The order of the levels of a one-electron model of Ne

In the continuum in three dimensions, H = −½∇² + V(r) in atomic units, with V(r) = −(1 + 9/(1 + 1.9(e^(1.4r) − 1)))/r. The parameters are round model values. A level's label starts with its number of radial nodes plus ℓ + 1. In what order do the bound levels come, as 10 spin-½ particles fill them, and how short a proof does each step have?

Bounds are rounded outwards (lower ones down, upper ones up), and each staircase's heights away from the curve that it bounds, sometimes with an extra margin. Gaps between levels come from the printed numbers.

At a fixed energy ε, w = √r times the radial function obeys w″ = Qw in the variable ln r, with Q = (ℓ + ½)² + 2r²(V − ε). By Sturm's theorem its zeros count the sector's levels below ε, and raising Q can only remove zeros. So a staircase above Q can prove that one level is below ε, and a staircase below Q that the next is above. The table lists consecutive levels from a validated integration, with the running number of states. It then gives the gap to the next level, between the middles of their intervals and relative to the lower one's binding energy, a separating ε, and the fewest steps found for the two staircases, with at most 60 each and round radii.

level | E between | states | gap | ε | steps
1s | −31.37 and −31.36 | 2 | 94% | −11 | 5 + 4
2s | −2.002 and −2.001 | 4 | 42% | −1.4 | 25 + 20
2p | −1.163 and −1.162 | 10 | 83% | −0.5 | 8 + 8
3s | −0.1977 and −0.1976 | 12 | 41% | −0.14 | 15 + 12
3p | −0.1165 and −0.1164 | 18 | 37% | −0.1 | 15 + 11
4s | −0.07308 and −0.07307 | 20 | 23% | −0.061 | 23 + 8
3d | −0.05638 and −0.05637 | 30 | 7.0% | −0.0552 | 43 + 57
4p | −0.05244 and −0.05243 | 36 | 27% | −0.045 | 18 + 25
5s | −0.03812 and −0.03811 | 38 | – | – | –
In this model the 10 particles close the 2p shell, at least 0.964 below 3s.

Three of these pairs of staircases are written out below. On a step of height ±k², let a be k times its length in ln r. Then y = w′/w becomes k(y + k tanh a)/(k + y tanh a) for +k², and k(y − k tan a)/(k + y tan a) for −k². A finite first step starts w at y = k, and the last step adds a zero if it's entered with y < −k. A wall is an infinitely high step, which starts w at zero or ends the count. Each row gives the radius where a step ends, its height (proved in interval arithmetic), a, the new y and the zeros so far. The proof itself uses unrounded a and y.

For 2p < −0.5, Q = 2.25 − 2r + r² − 180r/(19e^(1.4r) − 9), and a staircase above Q must give at least one zero:
r | height | a | y | zeros
0.11 | 2.26 | – | 1.503 | 0
0.195 | 0.54 | 0.4207 | 0.9902 | 0
0.29 | −0.3 | 0.2174 | 0.6212 | 0
0.41 | −0.92 | 0.3321 | 0.2373 | 0
1 | −1.38 | 1.047 | −1.332 | 0
1.6 | −0.08 | 0.1329 | −3.700 | 0
3.5 | 7.26 | 2.109 | 3.251 | 1
∞ | wall | – | – | 1

For 3s > −0.5, Q = 0.25 − 2r + r² − 180r/(19e^(1.4r) − 9), and a staircase below Q must give at most two zeros:
r | height | a | y | zeros
0.0081 | 0.09 | – | 0.3000 | 0
0.0255 | −0.23 | 0.5500 | 0.004315 | 0
0.048 | −0.61 | 0.4940 | −0.4151 | 0
0.095 | −1.28 | 0.7724 | −2.361 | 0
1.5 | −3.7 | 5.308 | 0.1702 | 2
2.25 | −2.35 | 0.6216 | −0.8595 | 2
3.4 | −0.13 | 0.1489 | −1.422 | 2
∞ | 4.73 | – | k ≈ 2.175 | 2

For 3s < −0.14, Q = 0.25 − 2r + 0.28r² − 180r/(19e^(1.4r) − 9), and a staircase above Q must give at least three zeros:
r | height | a | y | zeros
0.014 | 0.26 | – | 0.5099 | 0
0.0295 | −0.02 | 0.1054 | 0.3583 | 0
0.049 | −0.3 | 0.2779 | 0.1702 | 0
0.07 | −0.62 | 0.2808 | −0.05357 | 0
0.095 | −0.94 | 0.2961 | −0.3553 | 0
0.13 | −1.28 | 0.3549 | −0.8765 | 0
0.34 | −1.7 | 1.254 | 4.628 | 1
0.47 | −3.23 | 0.5819 | 1.279 | 1
2.75 | −3.68 | 3.389 | 0.6799 | 2
4 | −3.41 | 0.6919 | −0.6514 | 2
5 | −2.79 | 0.3727 | −1.539 | 2
6.3 | −1.24 | 0.2574 | −2.880 | 2
8.1 | 2.43 | 0.3918 | −7.388 | 2
13 | 21.58 | 2.198 | 5.177 | 3
∞ | wall | – | – | 3

For 3p > −0.14, Q = 2.25 − 2r + 0.28r² − 180r/(19e^(1.4r) − 9), and a staircase below Q must give at most one zero:
r | height | a | y | zeros
0.087 | 0.82 | – | 0.9055 | 0
0.145 | 0.13 | 0.1842 | 0.6664 | 0
0.2 | −0.37 | 0.1956 | 0.4485 | 0
0.27 | −0.87 | 0.2799 | 0.1585 | 0
0.35 | −1.28 | 0.2936 | −0.1761 | 0
0.48 | −1.71 | 0.4130 | −0.7962 | 0
2.3 | −2.12 | 2.281 | 0.5477 | 1
4.7 | −1.76 | 0.9481 | −0.8254 | 1
6.3 | −1.03 | 0.2973 | −1.514 | 1
8.7 | 0.75 | 0.2795 | −2.440 | 1
22.5 | 6.04 | 2.335 | −1.067 | 1
∞ | 98.99 | – | k ≈ 9.949 | 1

For 3p < −0.1, Q = 2.25 − 2r + 0.2r² − 180r/(19e^(1.4r) − 9), and a staircase above Q must give at least two zeros:
r | height | a | y | zeros
0.085 | 2.26 | – | 1.503 | 0
0.15 | 0.85 | 0.5237 | 1.091 | 0
0.215 | 0.09 | 0.1080 | 0.8075 | 0
0.28 | −0.49 | 0.1849 | 0.5565 | 0
0.37 | −0.93 | 0.2688 | 0.2510 | 0
0.49 | −1.37 | 0.3288 | −0.1382 | 0
0.73 | −1.75 | 0.5274 | −0.9675 | 0
3.5 | −2.1 | 2.271 | 0.4190 | 1
6 | −2.54 | 0.8590 | −1.095 | 1
7 | −1.95 | 0.2153 | −1.690 | 1
8.3 | −0.57 | 0.1286 | −2.516 | 1
9.8 | 1.86 | 0.2266 | −3.755 | 1
12 | 7.06 | 0.5381 | −8.023 | 1
18 | 31.06 | 2.260 | 6.290 | 2
∞ | wall | – | – | 2

For 4s > −0.1, Q = 0.25 − 2r + 0.2r² − 180r/(19e^(1.4r) − 9), and a staircase below Q must give at most three zeros:
r | height | a | y | zeros
0.0081 | 0.09 | – | 0.3000 | 0
0.021 | −0.15 | 0.3690 | 0.1156 | 0
0.037 | −0.43 | 0.3714 | −0.1308 | 0
0.062 | −0.83 | 0.4703 | −0.6407 | 0
0.11 | −1.48 | 0.6975 | −2.972 | 0
0.39 | −3.45 | 2.351 | −0.4182 | 1
2.35 | −4.2 | 3.681 | −1.873 | 2
8.1 | −4.8 | 2.711 | −0.6225 | 3
10.5 | −2.83 | 0.4366 | −1.701 | 3
13.5 | 1.29 | 0.2854 | −2.374 | 3
∞ | 9.69 | – | k ≈ 3.113 | 3